Stability against breakup of charges (+4, +3, −3, −3) of masses (2, 2, 1.5, 1) in a plane

Four point charges move in a continuous plane, with H = Σ pᵢ²/2mᵢ + Σᵢ<ⱼ qᵢqⱼ/rᵢⱼ and ħ = 1. Particles 1 to 4 have charges +4, +3, −3, −3 and masses 2, 2, 1.5, 1. E is the bottom of the spectrum, at zero total momentum. Labels such as 13 name groups of particles. Is there a bound state, and by how much?

All bounds are rounded outwards (lower ones down, upper ones up), with T and the required −V rounded up. Percentages come from the printed numbers and, except the first trial function's, are rounded down.

By the HVZ theorem the continuum starts at the lowest breakup into two fragments. A trial energy proves binding only against lower bounds on those. A fragment with no attraction counts as 0, and a pair with attraction −g/r and ν = 1/mᵢ + 1/mⱼ has −2g²/ν. Triples are bounded below by a verified local energy (Barta) or by their pairs. Upper bounds come from Gaussians or from their own breakups. Rounded outwards:
13: g = 12, ν = 7/6, energy [−246.86, −246.85]
14: g = 12, ν = 1.5, energy −192
23: g = 9, ν = 7/6, energy [−138.86, −138.85]
24: g = 9, ν = 1.5, energy −108
123: [−247.30, −246.85], not shown to be below its pair 13
124: [−192.40, −192.00], not shown to be below its pair 14
134: [−288.17, −286.02], at least 15% below its pair 13
234: [−143.46, −142.53], at least 2.6% below its pair 23

The breakups are:
fragments | their charges | energy
13 + 24 | +1, 0 | [−354.86, −354.85]
14 + 23 | +1, 0 | [−330.86, −330.85]
134 + 2 | −2, +3 | [−288.17, −286.02]
123 + 4 | +4, −3 | [−247.30, −246.85]
124 + 3 | +4, −3 | [−192.40, −192.00]
234 + 1 | −3, +4 | [−143.46, −142.53]
12 + 34 | +7, −6 | 0
The lowest is 13 + 24.

A first trial function is exp(−Σ aᵢⱼrᵢⱼ²), with a₁₃ = 170, a₁₄ = 0.68, a₂₃ = 0.63, a₂₄ = 56 and the rest zero. Its kinetic energy is Σaν ≈ (170 × 7/6 + 0.68 × 1.5 + 0.63 × 7/6 + 56 × 1.5) ≈ 284. Each ⟨1/r⟩ is √(2π/Ω), where Ω is the pair's resistance in a network of conductances aᵢⱼ: Ω₁₂ = 0.7695, Ω₁₃ = 0.005871, Ω₁₄ = 0.7688, Ω₂₃ = 0.7697, Ω₂₄ = 0.01775, Ω₃₄ = 0.7691. The potential energy is 12 × 2.857 − 12 × 32.71 − 12 × 2.859 − 9 × 2.857 − 9 × 18.81 + 9 × 2.858 ≈ −562. The total, about −278, is 22% short of −354.86.

Sums of such Gaussians, with every aᵢⱼ locally optimized as a random search adds terms, under a growing cap on their widths, give in ball arithmetic the upper bounds U. Margins are relative, and rounded down.
Gaussians | U | margin below −354.86 | seconds
1 | −278 | −21.7% | 0.06
3 | −335 | −5.60% | 0.2
8 | −352 | −0.806% | 0.4
20 | −376.41 | 6.07% | 0.9
60 | −381.03 | 7.37% | 2.3
200 | −381.59 | 7.53% | 11

U first passes −354.86 with 20 Gaussians. The system is bound, by at least 26.7. A separate splitting of H into triples gives E ≥ −449.3, so the binding energy is at most 94.5.

In the last trial state (⟨1/r⟩ is rounded so as to raise the energy, and ⟨r⟩ is uncertified):
pairs | qᵢqⱼ | ⟨1/r⟩ | ⟨r⟩ | ⟨r⟩ of the pair alone
12 | +12 | 12.809 | 0.116 | –
13 | −12 | 33.670 | 0.0645 | 0.0486
14 | −12 | 22.928 | 0.0937 | 0.0625
23 | −9 | 20.285 | 0.101 | 0.0648
24 | −9 | 20.495 | 0.0948 | 0.0833
34 | +9 | 14.368 | 0.113 | –
Its potential energy is thus V ≤ −763.17, and its kinetic energy is found to be T ≤ 208.73/m₁ + 95.251/m₂ + 187.22/m₃ + 104.81/m₄. For other masses the same state, best dilated, gives E ≤ −V²/(4T). That proves binding if it's below each breakup whose fragments don't have opposite charges, since a 1/r tail binds any that do. For example:
change | T | E ≤ | those breakups ≥ | verdict
m₁ × 0.8 | 407.71 | −357.1 | −331.0 (13 + 24) | bound
m₁ × 1.25 | 360.75 | −403.6 | −378.0 (13 + 24) | bound
m₂ × 0.8 | 393.53 | −370.0 | −346.6 (13 + 24) | bound
m₂ × 1.25 | 372.09 | −391.3 | −362.6 (13 + 24) | bound
m₃ × 0.8 | 412.82 | −352.7 | −324.0 (13 + 24) | bound
m₃ × 1.25 | 356.66 | −408.2 | −386.8 (13 + 24) | bound
m₄ × 0.8 | 407.82 | −357.0 | −339.5 (13 + 24) | bound
m₄ × 1.25 | 360.66 | −403.7 | −371.5 (13 + 24) | bound
At the original masses it's enough that −V ≥ 736.00 > √(4 × 381.62 × 354.86). The repulsions add up to at most 283.1 and can only raise thresholds, so they could all be 9.5% stronger.